Glauber dynamics of the Ising ferromagnet in a field on the three-leg tube

Every site of the three-leg tube (each site has 2 leg bonds and 2 rung bonds) has a spin + or −. A configuration's weight has a factor 5/2 per leg bond with equal spins, 5/4 per rung bond with equal spins and 2 per +. At rate 1 each site is redrawn given the rest. Bound the generator's least nonzero decay rate Δ, for all large periodic systems whose length is a multiple of 6 cells.

All bounds and ranges are rounded outwards (lower limits down, upper ones up). The percentage width comes from the printed bounds.

Dobrushin's bound. A one-site difference between two coupled copies heals at rate 1. It spreads to a neighbour no faster than its influence, the total variation by which it changes that neighbour's law. So Δ ≥ 1 − Σ influence. Throughout, outside neighbours are treated as independent, even if shared or adjacent, which only adds cases. A site's law, as one neighbour (the partner) changes, with one row for each value of its odds:
other neighbours | odds +:− without the partner | P(+) if the partner is +, − | influence (decimals rounded up)
leg bond:
leg +, rung ++ | 125:16 | 625/657, 25/33 | 1400/7227
leg +, rung +− | 5:1 | 25/27, 2/3 | 7/27
leg +, rung −− | 16:5 | 8/9, 32/57 | 56/171
leg −, rung ++ | 5:4 | 25/33, 1/3 | 14/33
leg −, rung +− | 4:5 | 2/3, 8/33 | 14/33
leg −, rung −− | 64:125 | 32/57, 128/753 | 0.3915
rung bond:
leg ++, rung + | 125:8 | 625/657, 25/27 | 50/1971
leg ++, rung − | 10:1 | 25/27, 8/9 | 1/27
leg +−, rung + | 5:2 | 25/33, 2/3 | 1/11
leg +−, rung − | 8:5 | 2/3, 32/57 | 2/19
leg −−, rung + | 2:5 | 1/3, 8/33 | 1/11
leg −−, rung − | 32:125 | 8/33, 128/753 | 200/2761
Here 1 − (2·14/33 + 2·2/19) is about −0.059, so it fails.

Pairs. Minus the generator is a sum H of projectors hₓ = 1 − (conditional average over site x), which commute unless adjacent, so H² ≥ H + Σ{h,h′} over bonds. Also {h,h′} ≥ −c(h + h′), with c the two sites' maximal correlation given the rest. The largest distinct values:
bond | their odds without each other | joint weights | c²
leg | 5:4, 5:4 | [[25,8], [8,16]] | 336²/(33·24·33·24) = 196/1089
rung | 8:5, 8:5 | [[64,32], [32,25]] | 576²/(96·57·96·57) = 4/361
So the largest c on each bond equals the largest influence, and this gains nothing on Dobrushin.

The coefficient of h may depend on the other sites, which h leaves alone. An exact check shows {h,h′} + ah + a′h′ ≥ 0 with these a, listed by the site's odds without its partner, for partner +, −:
leg bond: 125:16 → 0.412, 0.102; 5:1 → 0.411, 0.165; 16:5 → 0.414, 0.235; 5:4 → 0.565, 0.309; 64:125 → 0.494, 0.367; 4:5 → 0.522, 0.349
rung bond: 125:8 → 0.027, 0.017; 10:1 → 0.039, 0.024; 32:125 → 0.104, 0.072; 5:2 → 0.105, 0.062; 8:5 → 0.128, 0.074; 2:5 → 0.13, 0.075
Over its bonds, a site's a add up, for example, to 2·0.411 + 0.017 + 0.039 = 0.878 amid leg ++, rung +−; 0.102 + 0.565 + 2·0.105 = 0.877 amid leg +−, rung ++; 0.165 + 0.522 + 0.062 + 0.128 = 0.877 amid leg +−, rung +−; 2·0.414 + 2·0.024 = 0.876 amid leg ++, rung −−; 0.235 + 0.494 + 2·0.074 = 0.877 amid leg +−, rung −−; 2·0.309 + 2·0.13 = 0.878 amid leg −−, rung ++; 2·0.349 + 0.104 + 0.075 = 0.877 amid leg −−, rung +−. The largest possible sum is 0.878, so Δ ≥ 0.122.

Clusters. A semidefinite program shares the products in H² among the bonds and the connected sets of k sites, so that each set's Σb{h,h′} + Σah is ≥ 0 for every boundary. Then Δ ≥ 1 − Σa, summed over the sets that contain a site.
k | shapes | boundary cases | Δ ≥ (each a constant) | Δ ≥ (each a depends on the neighbours) | unknowns in the latter | seconds
2 | 2 | 42 | fails (≈ −0.059) | 0.124 | 24 | 0.04
3 | 3 | 259 | 0.0253 | 0.202 | 100 | 0.4
4 | 7 | 1645 | 0.0789 | 0.253 | 273 | 25
Without the positive products of non-neighbours, k = 4 gives 0.153.

Upper bound. Δ ≤ ⟨H²⟩/⟨H⟩ for any test function. Take Σεₓuₓ, with u = 1, −1 on +, − and ε of one sign. With dₓ = hₓuₓ, the ratio is 1 + 2Σ_bonds Re(ε*ε′)⟨dd′⟩/Σ_sites |ε|²⟨d²⟩. Each average lies between its extremes over all boundary conditions of a surrounding patch:
patch | ⟨d²⟩ | ⟨dd′⟩ leg | ⟨dd′⟩ rung | Δ ≤
8 sites (0.02 s) | 0.271 to 0.657 | −0.233 to −0.062 | −0.0499 to −0.0097 | 0.782
10 sites (0.02 s) | 0.283 to 0.572 | −0.202 to −0.063 | −0.0415 to −0.0103 | 0.744
14 sites (0.03 s) | 0.295 to 0.438 | −0.128 to −0.069 | −0.0246 to −0.0116 | 0.632
20 sites (1 s) | 0.303 to 0.346 | −0.0889 to −0.0718 | −0.0159 to −0.0122 | 0.515
Per cell, the last is 1 + (−6·0.0718 − 6·0.0122)/(3·0.346). So 0.253 ≤ Δ ≤ 0.515, a width of 51% of the upper bound.